Beyond T2 with three-electron density matrices: 1,2,3-triazine (C₃H₃N₃) with C1–H1 at 1.8 Å, (8e, 8o)

The model geometry is planar C2v, with these bond lengths in Å: C1–C2, C1–C3 1.39; C2–N1, C3–N3 1.33; N1–N2, N2–N3 1.29; C1–H1 1.08; C2–H2, C3–H3 1.08. Angles: C3–C1–C2 115°, N1–C2–C1 121°, H2–C2–C1 123°. From there C1–H1 is set to 1.8 Å, the pieces moving rigidly. H is the Coulomb Hamiltonian of 8 electrons in the 8 natural orbitals of a ¹A₁ CASSCF/6-31G solution, with 17 inner orbitals (10 a₁, 7 b₂) kept full. This finite model is defined by its integrals in double precision, and its lower bounds say nothing about the continuum.

Orbitals (C2v labels; main atomic weights):
1 (b₁): π(C–C, C–N, N–N); C2/C3 2p 36%, N1/N3 2p 32%, C1 2p 18%
2 (a₂): π(C–N); N1/N3 2p 57%, C2/C3 2p 43%
3 (b₁): π(C–C, N–N); N2 2p 38%, C1 2p 30%, N1/N3 2p 18%
4 (a₁): σ(C1–H1); H1 1s 47%, C1 2p 39%
5 (a₁): σ*(C1–H1); H1 1s 52%, C1 2p 32%
6 (b₁): π*(C–C, N–N); N2 2p 38%, C1 2p 29%, N1/N3 2p 24%
7 (a₂): π*(C–N); C2/C3 2p 57%, N1/N3 2p 43%
8 (b₁): π*(C–C, C–N, N–N); C2/C3 2p 39%, N1/N3 2p 27%, C1 2p 23%

The determinant Φ with occupations |22220000⟩ lies at −278.3209 hartree. E is H's lowest singlet eigenvalue, in millihartree (mEh) from there, and −E will be called the correlation energy. How much of the gap that the two-electron conditions leave do the four three-electron conditions close, and which of them matter?

Energy bounds are rounded outwards (lower ones down, upper ones up). The gaps and percentages that follow come from the printed numbers, except the last sentence's shares, which are rounded to add up to 100%.

⟨H⟩ is linear in the one- and two-electron density matrices (the moments), so its minimum under conditions that every state obeys is a lower bound, here certified in interval arithmetic. The minimizing moments are called the optimum. With annihilators a, occupations n = a†a and their total N, ⟨B†B⟩ ≥ 0 for any linear combination B of monomials aa (D), a†a† (Q) or a†a (G). For aaa (T1) or a†aa (T2), the three-electron terms cancel in ⟨B†B + BB†⟩ ≥ 0. The moments are spin-invariant, and obey the sum rules ⟨X(N − 8)⟩ = ⟨XS_z⟩ = 0 for X = 1 or a†a.

Full CI (492 ¹A₁ functions) gives a state Ψ with the leading weights |22220000⟩ 0.803, |22202000⟩ 0.055, |21120110⟩ 0.033, |22020200⟩ 0.026, |20220020⟩ 0.022, |12120101⟩ 0.014. Ψ proves E ≤ −146.4305 and is numerically exact, so a lower bound's gap to that is its own slack. With two-electron moments alone:
conditions | E ≥ | gap | gap over −E | seconds
DQG | −167.9 | 21.4695 | 15% | 0.3
DQG+T1 | −153.18 | 6.7495 | 4.6% | 0.7
DQG+T1+T2 | −147.548 | 1.1175 | 0.76% | 3.8

T1 and T2 each ask only that a sum of two squares be positive. With three-electron moments as further unknowns, each square can be held positive alone: ⟨B†B⟩ ≥ 0 for B of type aaa (D3) and a†a†a† (Q3), which add up to T1, and a†aa (E3) and a†a†a (F3), which add up to T2. The sum rules, now also with X = a†a†aa, tie the 56 electron triples to the 28 pairs. The unknowns grow from 352 to 4,488, and the new conditions are matrices of these sizes, by spatial symmetry.
operators | a₁ | a₂ | b₁ | b₂
D3, Q3, spin 1/2 | 42 | 42 | 52 | 32
D3, Q3, spin 3/2 | 14 | 14 | 12 | 16
E3, F3, spin 1/2 | 128 | 128 | 160 | 96
E3, F3, spin 3/2 | 56 | 56 | 64 | 48

Each line below adds some of them to DQG+T1+T2. An eigenvalue is the least value of a condition's mean square over B with coefficients of norm 1, and the last column has those below −10⁻⁵ of the conditions left out, at the optimum found. That optimum is uncertified. Its three-electron moments do not enter ⟨H⟩ and need not be unique, so one violated inequality can sometimes be mended at no cost, even where the whole condition cannot.
added | E ≥ | gap over −E | share of the DQG+T1+T2 gap closed | seconds | eigenvalues
D3 and Q3 | −147.536 | 0.75% | 1.1% | 76 | E3 −0.0053, F3 −0.0054
E3 | −146.859 | 0.29% | 62% | 87 | D3 −0.00009, Q3 −0.0020, F3 −0.0027
F3 | −146.855 | 0.29% | 62% | 89 | D3 −0.0018, Q3 −0.00009, E3 −0.0030
E3 and F3 | −146.5967 | 0.11% | 85% | 106 | D3 −0.00004, Q3 −0.00003
all four | −146.5931 | 0.11% | 85% | 104 | –

With D3 and Q3, the optimum violates F3, for example on orbitals 3 [π(C–C, N–N)], 4 [σ(C1–H1)] and 6 [π*(C–C, N–N)]. Take B₁ = a†₄↑a†₆↓a₃↓ and B₂ = a†₃↑a†₄↑a₆↑.
rounded mean of | Ψ | optimum
B₁†B₁ = n₃↓(1−n₄↑)(1−n₆↓) = n₃↓ − n₃↓n₄↑ − n₃↓n₆↓ + n₃↓n₄↑n₆↓ | 0.0597 | 0.0611
B₂†B₂ = (1−n₃↑)(1−n₄↑)n₆↑ | 0.0030 | 0.0020
B₁†B₂ = −(1−n₄↑)a†₃↑a†₃↓a₆↓a₆↑ | 0.0114 | 0.0150
In the last column the cross term's size exceeds the Cauchy–Schwarz limit √(0.0611×0.0020) = 0.0111. For B = B₁ − 3B₂, ⟨B†B⟩ = 0.0611 + 9×0.0020 − 6×0.0150 = −0.0109, against 0.0183 in Ψ. T2 lets this pass, because the optimum's ⟨BB†⟩ is about 6.8, which makes up for it. Imposing this 2×2 block alone gains next to nothing.

With E3, the optimum violates F3, for example on orbitals 2 [π(C–N)], 3 [π(C–C, N–N)], 4 [σ(C1–H1)], 5 [σ*(C1–H1)] and 8 [π*(C–C, C–N, N–N)]. Take B₁ = a†₅↑a†₅↓a₂↓, B₂ = a†₄↑a†₄↓a₂↓ and B₃ = a†₂↑a†₃↓a₈↓.
rounded mean of | Ψ | optimum
B₁†B₁ = n₂↓(1−n₅↑)(1−n₅↓) = n₂↓ − n₂↓n₅↑ − n₂↓n₅↓ + n₂↓n₅↑n₅↓ | 0.8758 | 0.8751
B₂†B₂ = n₂↓(1−n₄↑)(1−n₄↓) | 0.0608 | 0.0609
B₃†B₃ = (1−n₂↑)(1−n₃↓)n₈↓ | 0.0010 | 0.0011
B₁†B₂ = n₂↓a†₄↑a†₄↓a₅↓a₅↑ | −0.2305 | −0.2305
B₁†B₃ = a†₂↓a₅↓a₅↑a†₂↑a†₃↓a₈↓ = −a†₂↑a†₂↓a†₃↓a₈↓a₅↓a₅↑ | −0.0002 | 0.0000
B₂†B₃ = a†₂↓a₄↓a₄↑a†₂↑a†₃↓a₈↓ = −a†₂↑a†₂↓a†₃↓a₈↓a₄↓a₄↑ | 0.0001 | −0.0012
For B = B₁ + 4B₂ + 3B₃, the last column gives ⟨B†B⟩ = 0.8751 + 16×0.0609 + 9×0.0011 − 8×0.2305 + 6×0.0000 − 24×0.0012 = −0.0134, against 0.0148 in Ψ. T2 lets this pass, because the optimum's ⟨BB†⟩ is about 8.7, which makes up for it. Imposing this 3×3 block alone gains next to nothing.

With F3, the optimum violates E3, for example on orbitals 1 [π(C–C, C–N, N–N)], 4 [σ(C1–H1)], 5 [σ*(C1–H1)], 6 [π*(C–C, N–N)] and 7 [π*(C–N)]. Take B₁ = a†₇↓a₄↓a₄↑, B₂ = a†₇↓a₅↓a₅↑ and B₃ = a†₁↑a₇↑a₆↑.
rounded mean of | Ψ | optimum
B₁†B₁ = n₄↑n₄↓(1−n₇↓) = n₄↑n₄↓ − n₄↑n₄↓n₇↓ | 0.8757 | 0.8749
B₂†B₂ = n₅↑n₅↓(1−n₇↓) | 0.0607 | 0.0607
B₃†B₃ = (1−n₁↑)n₆↑n₇↑ | 0.0013 | 0.0013
B₁†B₂ = (1−n₇↓)a†₄↑a†₄↓a₅↓a₅↑ | −0.2305 | −0.2305
B₁†B₃ = a†₄↑a†₄↓a₇↓a†₁↑a₇↑a₆↑ = −a†₁↑a†₄↑a†₄↓a₇↓a₇↑a₆↑ | −0.0003 | −0.0001
B₂†B₃ = a†₅↑a†₅↓a₇↓a†₁↑a₇↑a₆↑ = −a†₁↑a†₅↑a†₅↓a₇↓a₇↑a₆↑ | 0.0001 | −0.0015
For B = B₁ + 4B₂ + 3B₃, the last column gives ⟨B†B⟩ = 0.8749 + 16×0.0607 + 9×0.0013 − 8×0.2305 − 6×0.0001 − 24×0.0015 = −0.0228, against 0.0152 in Ψ. T2 lets this pass, because the optimum's ⟨BB†⟩ is about 8.7, which makes up for it. Imposing this 3×3 block alone gains next to nothing.

The optima can be compared with Ψ. In this selection, n with no arrow counts both spins, and S is an orbital's spin.
rounded mean of | Ψ | all four | DQG+T1+T2 | DQG
n₁ | 1.950 | 1.949 | 1.948 | 1.937
n₂ | 1.888 | 1.888 | 1.886 | 1.875
n₃ | 1.874 | 1.874 | 1.871 | 1.861
n₄ | 1.863 | 1.863 | 1.862 | 1.856
n₅ | 0.137 | 0.137 | 0.138 | 0.145
n₆ | 0.128 | 0.128 | 0.131 | 0.139
n₇ | 0.112 | 0.112 | 0.115 | 0.126
n₈ | 0.048 | 0.049 | 0.049 | 0.062
a†₅↑a†₅↓a₄↓a₄↑ | −0.244 | −0.244 | −0.244 | −0.248
a†₆↑a†₆↓a₃↓a₃↑ | −0.166 | −0.166 | −0.167 | −0.164
a†₇↑a†₇↓a₂↓a₂↑ | −0.153 | −0.153 | −0.154 | −0.151
S₃·S₇ | −0.024 | −0.025 | −0.025 | −0.031
S₂·S₆ | −0.024 | −0.024 | −0.025 | −0.030

So −146.5931 ≤ E ≤ −146.4305. The three-electron conditions divide the gap by about 1.1175/0.1626 = 6.9, for 27 times the run time. What is left is the sum of the certificate's squares in Ψ. In the one found, before rounding, F3 holds 48%, E3 holds 48%, Q3 holds 3% and the others 1%.